Squares of differential operators for a quartic dispersion

(a) On the line, with p = −i d/dx, let H = p⁴ − (1/2)p² + x⁴. Enclose E₀, the infimum of ⟨H⟩.
(b) As in (a), with H = p⁴ − p² + x⁴.
(c) As in (a), with H = p⁴ − 2p² + x⁴.

Bounds are rounded outwards (lower ones down, upper ones up). Gaps and percentages come from the rounded numbers as printed.

(a) H is real, so take ψ real. Products are reduced by parts: ∫fψψ′ = −½∫f′ψ², ∫fψ′ψ″ = −½∫f′ψ′² and ∫fψψ″ = ∫(½f″ψ² − fψ′²).

The squares
  ‖ψ″ + (5/8)ψ‖² = ⟨p⁴ − (5/4)p² + 25/64⟩
  ‖x²ψ − (3/8)ψ‖² = ⟨x⁴ − (3/4)x² + 9/64⟩
  (3/4)‖ψ′ + xψ‖² = ⟨(3/4)p² + (3/4)x² − 3/4⟩
add up to ⟨H − 7/32⟩, so E₀ ≥ 7/32 > 0.218.

Mixing xψ′ into the squares does better:
  ‖ψ″ + x²ψ + (7/5)xψ′ + (7/10)ψ‖² = ⟨p⁴ − (1/25)px²p − (14/5)p² + x⁴ − (14/5)x² + 151/100⟩
  (1/25)‖xψ′ + (1/2)ψ‖² = ⟨(1/25)px²p − 1/100⟩
  (23/10)‖ψ′ + (25/23)xψ‖² = ⟨(23/10)p² + (125/46)x² − 5/2⟩
  (19/230)‖xψ‖² = ⟨(19/230)x²⟩
These add up to ⟨H − 1⟩, so E₀ ≥ 1.

The state e^(−x²/2) has ⟨p⁴⟩ = 3/4, ⟨p²⟩ = 1/2 and ⟨x⁴⟩ = 3/4, so E₀ ≤ 3/4 − 1/4 + 3/4 = 5/4 = 1.25.

The state (1 − x²/8)e^(−3x²/8) has ⟨p⁴⟩ = 2115/2624, ⟨p²⟩ = 175/328 and ⟨x⁴⟩ = 236/369, so E₀ ≤ 2115/2624 − 175/656 + 236/369 = 679/576 < 1.179.

So 1.000 ≤ E₀ ≤ 1.179, a gap of 15% of the height above the least value of H's Weyl symbol (1.20). Numerically (uncertified) E₀ ≈ 1.1367. On the same scale the lower bounds 0.218 and 1.000 miss it by 77% and 11%, and the upper bounds 1.250 and 1.179 by 9.4% and 3.5%.

(b) The squares
  ‖ψ″ + (11/16)ψ‖² = ⟨p⁴ − (11/8)p² + 121/256⟩
  ‖x²ψ − (3/8)ψ‖² = ⟨x⁴ − (3/4)x² + 9/64⟩
  (3/8)‖ψ′ + (4/3)xψ‖² = ⟨(3/8)p² + (2/3)x² − 1/2⟩
  (1/12)‖xψ‖² = ⟨(1/12)x²⟩
add up to ⟨H + 29/256⟩, so E₀ ≥ −29/256 > −0.114.

Mixing xψ′ into the squares does better:
  ‖ψ″ + x²ψ + (7/5)xψ′ + (21/25)ψ‖² = ⟨p⁴ − (1/25)px²p − (77/25)p² + x⁴ − (63/25)x² + 956/625⟩
  (1/25)‖xψ′ + (3/5)ψ‖² = ⟨(1/25)px²p − 6/625⟩
  (52/25)‖ψ′ + (57/52)xψ‖² = ⟨(52/25)p² + (3249/1300)x² − 57/25⟩
  (27/1300)‖xψ‖² = ⟨(27/1300)x²⟩
These add up to ⟨H − 19/25⟩, so E₀ ≥ 19/25 = 0.76.

The state e^(−x²/2) has ⟨p⁴⟩ = 3/4, ⟨p²⟩ = 1/2 and ⟨x⁴⟩ = 3/4, so E₀ ≤ 3/4 − 1/2 + 3/4 = 1.

The state (1 − x²/6)e^(−x²/3) has ⟨p⁴⟩ = 131/153, ⟨p²⟩ = 29/51 and ⟨x⁴⟩ = 171/272, so E₀ ≤ 131/153 − 29/51 + 171/272 = 2243/2448 < 0.917.

So 0.760 ≤ E₀ ≤ 0.917, a gap of 14% of the height above the least value of H's Weyl symbol (1.11). Numerically (uncertified) E₀ ≈ 0.8624. On the same scale the lower bounds −0.114 and 0.760 miss it by 88% and 9.2%, and the upper bounds 1.000 and 0.917 by 12% and 4.9%.

(c) The squares
  ‖ψ″ + (13/12)ψ‖² = ⟨p⁴ − (13/6)p² + 169/144⟩
  ‖x²ψ − (5/24)ψ‖² = ⟨x⁴ − (5/12)x² + 25/576⟩
  (1/6)‖ψ′ + (3/2)xψ‖² = ⟨(1/6)p² + (3/8)x² − 1/4⟩
  (1/24)‖xψ‖² = ⟨(1/24)x²⟩
add up to ⟨H + 557/576⟩, so E₀ ≥ −557/576 > −0.968.

Mixing xψ′ into the squares does better:
  ‖ψ″ + x²ψ + (141/100)xψ′ + (49/50)ψ‖² = ⟨p⁴ − (119/10000)px²p − (337/100)p² + x⁴ − (227/100)x² + 7893/5000⟩
  (119/10000)‖xψ′ − (18/119)ψ‖² = ⟨(119/10000)px²p + 1233/595000⟩
  (137/100)‖ψ′ + (176/137)xψ‖² = ⟨(137/100)p² + (7744/3425)x² − 44/25⟩
  (123/13700)‖xψ‖² = ⟨(123/13700)x²⟩
These add up to ⟨H − 1067/5950⟩, so E₀ ≥ 1067/5950 > 0.179.

The state e^(−2x²/3) has ⟨p⁴⟩ = 4/3, ⟨p²⟩ = 2/3 and ⟨x⁴⟩ = 27/64, so E₀ ≤ 4/3 − 4/3 + 27/64 = 27/64 < 0.422.

The state (1 − x²/5)e^(−2x²/5) has ⟨p⁴⟩ = 524/425, ⟨p²⟩ = 58/85 and ⟨x⁴⟩ = 475/1088, so E₀ ≤ 524/425 − 116/85 + 475/1088 = 8291/27200 < 0.305.

So 0.179 ≤ E₀ ≤ 0.305, a gap of 10% of the height above the least value of H's Weyl symbol (1.26). Numerically (uncertified) E₀ ≈ 0.2589. On the same scale the lower bounds −0.968 and 0.179 miss it by 97% and 6.3%, and the upper bounds 0.422 and 0.305 by 13% and 3.7%.